A sum of squares for two coupled anharmonic coordinates

(a) A particle in two dimensions has H = −∇² + V with V = 9x⁴ + 9x²y² + 2y⁴ − x²y/4 + y² (ħ²/2m = 1). E₀ is its lowest energy. Enclose E₀ between a sum of squares and a Gaussian.
(b) As in (a), with V = 9x⁴ + 9x²y² + 2y⁴ − 2x²y + y².
(c) As in (a), with V = 9x⁴ + 9x²y² + 2y⁴ − 4x²y + y².

Bounds are rounded outwards (lower ones down, upper ones up). Gaps and percentages come from the rounded numbers as printed.

(a) For any real vector field W, H = ΣAᵢ†Aᵢ + U with Aᵢ = ∂ᵢ + Wᵢ and U = V + div W − |W|². So E₀ ≥ min U.

W = (2x, 2y) has div W = 4 and |W|² = 4x² + 4y², so
  U = 9x⁴ + 9x²y² + 2y⁴ − x²y/4 − 4x² − 3y² + 4
    = 9(x² + y²/3 − 5/18)² + (y² − 2/3)² + 3(xy − x/24)² + 191x²/192 + 103/36
and E₀ ≥ 103/36 > 2.86.

W = (5x/2, 2y) has div W = 9/2 and |W|² = 25x²/4 + 4y², so
  U = 9x⁴ + 9x²y² + 2y⁴ − x²y/4 − 25x²/4 − 3y² + 9/2
    = 9(x² + 11y²/24 − 13/36)² + (7/64)(y² − 2/21)² + (3/4)(xy − x/6)² + 11x²/48 + 419/126
and E₀ ≥ 419/126 > 3.32.

Upper bound. Let ψ² be Gaussian with variances (α, β) and mean (0, y₀), so that its kinetic energy is 1/(4α) + 1/(4β). Here ⟨V⟩ = 27α² + 9y₀²α + 9αβ + 2y₀⁴ + 12y₀²β + 6β² − y₀α/4 + y₀² + β. With α = 1/6, β = 2/9 and y₀ = 0, E₀ ≤ (3/2 + 9/8) + (3/4 + 1/3 + 8/27 + 2/9) = 913/216 < 4.23.

So 3.32 ≤ E₀ ≤ 4.23, a gap of 22% of the zero-point energy. Numerically (uncertified) E₀ ≈ 4.160. On the same scale the lower bounds 2.86 and 3.32 miss it by 31% and 20%, and the upper by 1.7%.

(b) W = (2x, 2y) has div W = 4 and |W|² = 4x² + 4y², so
  U = 9x⁴ + 9x²y² + 2y⁴ − 2x²y − 4x² − 3y² + 4
    = 9(x² + 7y²/18 − 5/18)² + (23/36)(y² − 19/23)² + 2(xy − x/2)² + x²/2 + 66/23
and E₀ ≥ 66/23 > 2.86.

W = (5x/2, 2y) has div W = 9/2 and |W|² = 25x²/4 + 4y², so
  U = 9x⁴ + 9x²y² + 2y⁴ − 2x²y − 25x²/4 − 3y² + 9/2
    = 9(x² + 23y²/54 − y/27 − 79/216)² + (119/324)(y² + 46y/119 − 49/68)² + (4/3)(xy − x/2)² + (95/357)(y − 7/95)² + 2359/760
and E₀ ≥ 2359/760 > 3.10.

W = (11x/5, 9y/5) has div W = 4 and |W|² = 121x²/25 + 81y²/25, so
  U = 9x⁴ + 9x²y² + 2y⁴ − 2x²y − 121x²/25 − 56y²/25 + 4
    = 9(x² + 5y²/12 − y/18 − 509/1800)² + (7/16)(y² + 10y/21 − 443/1050)² + (3/2)(xy − x/3)² + x²/12 + (31/252)(y − 337/775)² + 19711/6200
and E₀ ≥ 19711/6200 > 3.17.

W = (5x/2, 2y − x²/2) has div W = 9/2 and |W|² = x⁴/4 − 2x²y + 25x²/4 + 4y², so
  U = 35x⁴/4 + 9x²y² + 2y⁴ − 25x²/4 − 3y² + 9/2
    = (35/4)(x² + 16y²/35 − 5/14)² + (6/35)(y² − 5/12)² + x²y² + 161/48
and E₀ ≥ 161/48 > 3.35.

Upper bound. Here ⟨V⟩ = 27α² + 9y₀²α + 9αβ + 2y₀⁴ + 12y₀²β + 6β² − 2y₀α + y₀² + β. With α = 1/6, β = 1/4 and y₀ = 1/30, E₀ ≤ (3/2 + 1) + (3/4 + 113/300 + 76613/202500 − 1/90 + 113/450) < 4.25.

So 3.35 ≤ E₀ ≤ 4.25, a gap of 22% of the zero-point energy. Numerically (uncertified) E₀ ≈ 4.154. On the same scale the lower bounds 2.86, 3.10, 3.17 and 3.35 miss it by 31%, 25%, 24% and 19%, and the upper by 2.3%.

(c) W = (2x, 2y) has div W = 4 and |W|² = 4x² + 4y², so
  U = 9x⁴ + 9x²y² + 2y⁴ − 4x²y − 4x² − 3y² + 4
    = 9(x² + 7y²/18 − 1/3)² + (23/36)(y² − 12/23)² + 2(xy − x)² + 65/23
and E₀ ≥ 65/23 > 2.82.

W = (5x/2, 11y/6 − 1/6) has div W = 13/3 and |W|² = 25x²/4 + 121y²/36 − 11y/18 + 1/36, so
  U = 9x⁴ + 9x²y² + 2y⁴ − 4x²y − 25x²/4 − 85y²/36 + 11y/18 + 155/36
    = 9(x² + 13y²/36 − y/9 − 3/8)² + (119/144)(y² + 52y/119 − 61/238)² + (5/2)(xy − 2x/5)² + x²/10 + (55/238)(y + 1/10)² + 179/60
and E₀ ≥ 179/60 > 2.98.

W = (5x/2, 2y − x²) has div W = 9/2 and |W|² = x⁴ − 4x²y + 25x²/4 + 4y², so
  U = 8x⁴ + 9x²y² + 2y⁴ − 25x²/4 − 3y² + 9/2
    = 8(x² + 7y²/16 − 25/64)² + (15/32)(y² − 17/60)² + 2x²y² + 389/120
and E₀ ≥ 389/120 > 3.24.

Upper bound. Here ⟨V⟩ = 27α² + 9y₀²α + 9αβ + 2y₀⁴ + 12y₀²β + 6β² − 4y₀α + y₀² + β. With α = 1/6, β = 1/4 and y₀ = 1/20, E₀ ≤ (3/2 + 1) + (3/4 + 303/800 + 30601/80000 − 1/30 + 101/400) < 4.24.

So 3.24 ≤ E₀ ≤ 4.24, a gap of 24% of the zero-point energy. Numerically (uncertified) E₀ ≈ 4.135. On the same scale the lower bounds 2.82, 2.98 and 3.24 miss it by 32%, 28% and 22%, and the upper by 2.5%.